Replacing the long-range repulsion in a C₁₂H₁₂ non-Kekulé diradical with one square by a short-range lower bound

The molecule is C₁₂H₁₂, with the SMILES [CH2]C(=C)C1=CC(C([CH2])=C)=C1C=C. Its 12 carbons, numbered in that order, have one π orbital each, and the 12 bonds are 1–2–3, 4–5–6–7–8, 10–11–12, 2–4, 4–10, 6–10 and 7–9. The Hamiltonian is H = −t Σ hᵢⱼ + U Σ nᵢ↑nᵢ↓ + Σ Vᵢⱼ(nᵢ − 1)(nⱼ − 1), where hᵢⱼ = Σσ (c†ᵢσ cⱼσ + h.c.) hops along a bond. Here t = 2.4 eV and U = 11.13 eV. The geometry is idealized as flat, with bonds of 1.4 Å, regular rings, radial bonds from the rings and 120° angles in the chains; 1–2–4–5, 5–6–7–9 and 4–10–11–12 are trans. The last sum has each pair of atoms once. At r Å apart, Vᵢⱼ is the Mataga–Nishimoto form U/(1 + Ur/14.4) rounded to 0.01 eV, which at the shortest distances gives 5.35 eV at 1.40 Å, 4.40 eV at 1.98 Å and 3.87 eV at 2.425 Å.

E₀ is the lowest energy of this finite Pariser–Parr–Pople model with 12 π electrons. How much of the repulsion can a short-range model keep, while staying below it as an operator?

Bounds are rounded outwards (lower ones down, upper ones up), and the uniform repulsion W is rounded down. Errors come from the printed numbers.

Up to one-body terms the repulsion is ½Σᵢⱼ Vᵢⱼnᵢnⱼ, with Vᵢᵢ = U. Some of its rows are:
atom 1: 11.13, 5.35, 3.87, 3.87, 2.83, 2.59, 2.09, 1.82, 1.93, 3.28, 3.13, 2.40
atom 2: 5.35, 11.13, 5.35, 5.35, 3.71, 3.08, 2.37, 2.09, 2.09, 3.71, 3.08, 2.38
atom 3: 3.87, 5.35, 11.13, 3.87, 3.28, 2.59, 2.09, 1.93, 1.82, 2.83, 2.38, 1.95
atom 4: 3.87, 5.35, 3.87, 11.13, 5.35, 4.40, 3.08, 2.59, 2.59, 5.35, 3.71, 2.83
atom 5: 2.83, 3.71, 3.28, 5.35, 11.13, 5.35, 3.71, 3.28, 2.83, 4.40, 3.08, 2.59
atom 6: 2.59, 3.08, 2.59, 4.40, 5.35, 11.13, 5.35, 3.87, 3.87, 5.35, 3.71, 3.28

Put xᵢ = nᵢ − 1, so that Σxᵢ = 0; all eigenvalues below are on such neutral vectors. If V − W is positive semidefinite on them, dropping ½x·(V − W)x can only lower the energy. This is Onsager's argument, and it leaves the repulsion W and a one-body potential. The simpler model's ground state, tried in the full H, also gives an upper bound. A uniform on-site W can be as large as V's least eigenvalue, 4.444 eV, whose charge pattern is (0.07, −0.28, 0.09, 0.44, −0.32, 0.46, −0.30, 0.09, 0.11, −0.48, 0.22, −0.10). With W = 4.44 eV, the dropped term's mean in H's numerical ground state is spread over V's eigenvectors as follows.

eigenvalue v | ⟨x²⟩ along it | ½(v − 4.44)⟨x²⟩
4.444 | 0.4753 | 0.001
4.790 | 0.4594 | 0.080
5.105 | 0.4489 | 0.149
5.507 | 0.3908 | 0.208
6.266 | 0.2799 | 0.256
6.434 | 0.2721 | 0.271
7.060 | 0.1866 | 0.244
7.291 | 0.1976 | 0.282
10.320 | 0.1085 | 0.319
11.646 | 0.0631 | 0.227
15.832 | 0.0400 | 0.228

A small semidefinite program then chooses, for each of three ranges, a W that is positive semidefinite on neutral vectors and makes that mean nearly least, and V − W ⪰ 0 is checked exactly after rounding. The longest-ranged W is not shown. The table has each entry where some W isn't 0.

atom or pair | V | W on-site | W up to one bond
1 | 11.13 | 6.84 | 6.81
2 | 11.13 | 3.82 | 6.00
3 | 11.13 | 6.85 | 6.94
4 | 11.13 | 4.74 | 5.80
5 | 11.13 | 4.42 | 6.27
6 | 11.13 | 4.65 | 5.93
7 | 11.13 | 3.47 | 6.66
8 | 11.13 | 7.12 | 7.17
9 | 11.13 | 6.55 | 6.09
10 | 11.13 | 3.71 | 5.51
11 | 11.13 | 5.01 | 7.03
12 | 11.13 | 5.04 | 7.11
1–2 | 5.35 | 0 | 0.90
2–3 | 5.35 | 0 | 0.86
2–4 | 5.35 | 0 | 0.72
4–5 | 5.35 | 0 | 0.78
4–10 | 5.35 | 0 | 0.51
5–6 | 5.35 | 0 | 0.72
6–7 | 5.35 | 0 | 0.96
6–10 | 5.35 | 0 | 0.55
7–8 | 5.35 | 0 | 1.27
7–9 | 5.35 | 0 | 1.11
10–11 | 5.35 | 0 | 0.87
11–12 | 5.35 | 0 | 1.65

Each interacting model's energy is certified by Barta's inequality in Lieb's cone of spin-reflection-positive states, in about 6.1 s. The best determinant found, with Sᶻ = 1, gives −18.084 eV, which is 1.540 eV above the last row's upper bound. Errors are measured from that bound, as shares of this correlation energy.

W | largest eigenvalue of V − W | dropped term's mean in H's state | Σ⟨nᵢ↑nᵢ↓⟩ in the simpler model | E₀ ≥ | E₀ ≤ | lower bound's error
none (Hartree) | 15.83 | 8.754 | degenerate | −31.660 | – | 782%
uniform on-site | 11.39 | 2.265 | 1.75 | −22.203 | −19.251 | 167%
on-site | 10.55 | 1.619 | 1.65 | −21.463 | −19.356 | 119%
up to one bond | 7.81 | 0.695 | 1.54 | −20.366 | −19.572 | 48%
up to two bonds | 3.63 | 0.426 | 1.51 | −20.068 | −19.606 | 29%
all of V | 0.00 | 0.000 | 1.46 | −19.625 | −19.624 | –

Cutting V off in the fluctuations x, while keeping the one-body potential, isn't safe. Taking U alone or U and the bonds' Vᵢⱼ as W leaves least eigenvalues of −6.69 and −8.43 eV in V − W, and gives energies of about −13.758 and −19.632 eV, the first of which is above E₀.